Counting the levels of PH¹⁵⁺ under −50/9 at R = 3

An electron in ℝ³ has H = −½Δ − 15/r_A − 1/r_B in atomic units, with A and B fixed 3 apart. How many states, not counting spin, lie below E = −50/9?

Intervals for energies are rounded outwards (lower ends down, upper ends up). The percentage comes from the printed numbers.

The united atom, of charge 16, has n < 24/5 there, or 1 + 4 + 9 + 16 = 30 states. The classical phase space holds 33.5. None of this is a proof.

With ξ = (r_A+r_B)/3, η = (r_B−r_A)/3 and axial angular momentum ±m, 2r_Ar_B(H + 50/9) splits into
X = −∂(ξ²−1)∂ + m²/(ξ²−1) + 25(ξ²−1) − 48ξ and Y = −∂(1−η²)∂ + m²/(1−η²) + 25(1−η²) − 42η.
Its positive prefactor keeps the number of negative directions, so each pair of eigenvalues with αᵢ + βⱼ < 0 is one level under −50/9, whose united-atom name has l = j+m and n = i+l+1. On Laguerre and Legendre series X and Y are diagonal plus squares. Dropping all squares gives αᵢ ≥ 10(2i+m+1) − m²/4 − 66.24 and βⱼ ≥ l(l+1) − 42. Keeping the squares among the first N and L coefficients raises these floors, and setting the other coefficients to zero gives ceilings. That brackets the number of levels at each m:
N | L | m=0 | m=1 | m=2 | m=3 | m≥4 | states | time
0 | 0 | 0–37 | 0–27 | 0–19 | 0–12 | 0–12 | 0–177 | 1 ms
2 | 3 | 4–30 | 3–20 | 2–12 | 1–7 | 0–2 | 16–112 | 10 ms
3 | 5 | 7–22 | 6–12 | 3–6 | 1–2 | 0 | 27–62 | 10 ms
4 | 7 | 10–14 | 6–7 | 3–4 | 1 | 0 | 30–38 | 20 ms
5 | 9 | 10–11 | 6 | 3 | 1 | 0 | 30–31 | 20 ms
6 | 12 | 10 | 6 | 3 | 1 | 0 | 30 | 20 ms

Here are the eigenvalues, each certified to a unit in its last place, and the last β with which each α has a negative sum. All of them grow with m, so the first empty m ends the list.
m = 0: α = −42.8, −28.1, −8.6, 14.3, 40.2, …; β = −29.2, −4.9, 16.2, 33.1, 43.2, …. −42.8 pairs up to 33.1 (1sσ to 4fσ); −28.1 pairs up to 16.2 (2sσ to 4dσ); −8.6 pairs up to −4.9 (3sσ, 4pσ); 14.3 pairs up to −29.2 (4sσ).
m = 1: α = −36.9, −19.4, 1.9, 26.4, …; β = −16.2, 6.6, 25.8, 40.4, …. −36.9 pairs up to 25.8 (2pπ to 4fπ); −19.4 pairs up to 6.6 (3pπ, 4dπ); 1.9 pairs up to −16.2 (4pπ).
m = 2: α = −30.5, −10.7, 12.4, …; β = −3.0, 18.3, 35.8, …. −30.5 pairs up to 18.3 (3dδ, 4fδ); −10.7 pairs up to −3.0 (4dδ).
m = 3: α = −23.8, −2.0, …; β = 10.7, 30.5, …. −23.8 pairs up to 10.7 (4fφ).
m = 4: α = −16.8, …; β = 24.7, …. No sum is negative.
That makes exactly 10 + 2×(6 + 3 + 1) = 30 states.

The last level in is 4sσ, in [−7.270, −7.269], and the first out is 5gσ, in [−5.458, −5.457]. Phase space was 12% too high.

At R = 1.5, X's last terms become 6.25(ξ²−1) − 24ξ, and Y's 6.25(1−η²) − 21η.
m = 0: α = −25.6, −18.9, −8.9, 4.0, 19.4, …; β = −13.5, 0.6, 11.9, 19.7, 26.0, …. −25.6 pairs up to 19.7 (1sσ to 4fσ); −18.9 pairs up to 11.9 (2sσ to 4dσ); −8.9 pairs up to 0.6 (3sσ, 4pσ); 4.0 pairs up to −13.5 (4sσ).
m = 1: α = −24.4, −15.1, −3.3, 11.0, …; β = −5.7, 7.2, 17.3, 25.6, …. −24.4 pairs up to 17.3 (2pπ to 4fπ); −15.1 pairs up to 7.2 (3pπ, 4dπ); −3.3 pairs up to −5.7 (4pπ).
m = 2: α = −22.5, −11.3, 2.1, …; β = 2.6, 14.6, 24.6, …. −22.5 pairs up to 14.6 (3dδ, 4fδ); −11.3 pairs up to 2.6 (4dδ).
m = 3: α = −20.2, −7.4, …; β = 11.5, 23.2, …. −20.2 pairs up to 11.5 (4fφ).
m = 4: α = −17.7, …; β = 21.5, …. No sum is negative.
That makes exactly 10 + 2×(6 + 3 + 1) = 30 states.

At R = 6, X's last terms become 100(ξ²−1) − 96ξ, and Y's 100(1−η²) − 84η.
m = 0: α = −80.2, −45.8, −6.9, 35.9, 82.0, …; β = −61.0, −16.6, 24.1, 60.7, 92.2, …. −80.2 pairs up to 60.7 (1sσ to 4fσ); −45.8 pairs up to 24.1 (2sσ to 4dσ); −6.9 pairs up to −16.6 (3sσ, 4pσ); 35.9 pairs up to −61.0 (4sσ).
m = 1: α = −64.2, −27.4, 13.6, 58.1, …; β = −37.9, 4.7, 43.5, 77.8, …. −64.2 pairs up to 43.5 (2pπ to 4fπ); −27.4 pairs up to 4.7 (3pπ, 4dπ); 13.6 pairs up to −37.9 (4pπ).
m = 2: α = −47.9, −8.9, 33.9, …; β = −14.7, 26.2, 62.9, …. −47.9 pairs up to 26.2 (3dδ, 4fδ); −8.9 pairs up to −14.7 (4dδ).
m = 3: α = −31.5, 9.6, …; β = 8.7, 47.8, …. −31.5 pairs up to 8.7 (4fφ).
m = 4: α = −14.9, …; β = 32.3, …. No sum is negative.
That makes exactly 10 + 2×(6 + 3 + 1) = 30 states.